A spin glass with local fields on the square lattice, repeating every 20 sites

The infinite square lattice consists of the integer points (x, y), with metric R² = x² + y². Spins σ = ±1 have H = −Σ J σσ′ − Σ η σ, with bonds on the pairs at R² = 1. The couplings have periods (5,0) and (0,4). Counting x from 0 along each row, the rows y = 0 to 3 of a cell are abcde, fghij, klmno, pqrst. Two letters name a bond, which may cross into the next cell. Unless listed, J = 1 and η = 0.

Sample 1: J = −1 on ap, fj; η = −1 on d, m, q; η = 1 on g; η = 2 on p.
Sample 2: J = −1 on ae, fg, fj, fk, lq, pq, st; η = −1 on a, h; η = −2 on b, k, m, q; η = 2 on j, l, n, o.
Sample 3: J = −1 on cd, ch, kl, ot, rs; η = −1 on a; η = 1 on b, c; η = −2 on g; η = 2 on i, j, n, t.
Sample 4: J = −1 on fj, ot, pq; η = −1 on c, p, r; η = 1 on q; η = −2 on i, k; η = 2 on a, b, e, t.

Bound each sample's ground-state energy per cell, E₀, over all configurations of the infinite lattice.

Per cell, E = −S + 2W, where S is the sum of the strengths |J| and |η|, and W is that sum over the broken (positive) terms. A loop with a negative product of J, or a path [a…b] with a negative product of J and its two end fields, must break one of these terms. If such loops and paths are weighted so that those through each term add to at most its strength, their total weight is at most W. Those tried here repeat no letter, paths have at most 6 terms, and loops must close in the infinite lattice.

Sample 1 has S = 46. Its shortest candidate has 3 terms ([pq]), and the best weights give W ≥ 1. Breaking pq in every cell would pay for it, but gives aejf no break. Allowing up to 4, 5 terms (9, 20 candidates) gives 4, 5.
The certificate puts weight 1 on [pq], aetp, fjok, [dcbg], [mlkp]. So E₀ ≥ −46 + 2·5 = −36.
Setting σ = +1 on the whole cell breaks ap, fj, d, m, q (a single letter is a field), so W = 5 and E₀ = −36. The shortest loops and paths proved 20% of W.

Sample 2 has S = 58. Its shortest candidates have 3 terms ([kl], [ko], [lm], [mn]), and the best weights give W ≥ 4. Breaking kl, ko, lm, mn in every cell would pay for these, but gives abgf no break. Allowing up to 4, 5, 6 terms (25, 63, 200 candidates) gives 8, 9, 10.
The certificate puts weight 1 on [kl], [ko], [lm], [mn], abgf, dets, [apq], [hij], ghmrql, [bcrsn]. So E₀ ≥ −58 + 2·10 = −38.
Setting σ = −1 only on a, b, f, q breaks ap, bc, bg, qr, st, h, k, m, so W = 10 and E₀ = −38. The shortest loops and paths proved 40% of W. A ground state can break terms with spare strength only at zero density, and here these are ae, bq, cd, ch, di, ej, fj, fk, in, jo, kp, no, ot, pt, b, j, o, q.

Sample 3 has S = 53. Its shortest candidates have 3 terms ([ab], [bg]), and the best weights give W ≥ 1. Breaking b in every cell would pay for these, but gives bchg no break. Allowing up to 4, 5 terms (20, 48 candidates) gives 15/2, 8.
The certificate puts weight 1 on klqp, mnsr, [aet], [cdi], [gfj], [jot]; 1/2 on [bg], bchg, [ghi], [bchi]. So E₀ ≥ −53 + 2·8 = −37.
Setting σ = +1 on the whole cell breaks cd, ch, kl, ot, rs, a, g, so W = 8 and E₀ = −37. The shortest loops and paths proved 13% of W. Strength is spare on ab, af, ap, bq, cr, de, ds, ej, fk, gl, hm, ij, in, ko, lm, no, pt, qr, st, n.

Sample 4 has S = 56. Its shortest candidates have 3 terms ([ap], [bc], [pt], [qr]), and the best weights give W ≥ 3. Breaking bc, qr, p in every cell would pay for these, but gives abqp no break. Allowing up to 4, 5 terms (29, 79 candidates) gives 9, 10.
The certificate puts weight 1 on [qr], nots, [edi], [bghi]; 1/2 on [ap], [bc], [pt], abqp, aejf, fjok, klqp, [afk], [abc], [kpt], [bqlk], [ejok]. So E₀ ≥ −56 + 2·10 = −36.
Setting σ = +1 on the whole cell breaks fj, ot, pq, c, i, k, p, r, so W = 10 and E₀ = −36. The shortest loops and paths proved 30% of W. Strength is spare on ae, cd, ch, cr, ds, et, fg, gl, hm, ij, in, lm, mn, mr, rs, a, e, t.

All this took 0.5 s, with the cell's loops and paths already listed.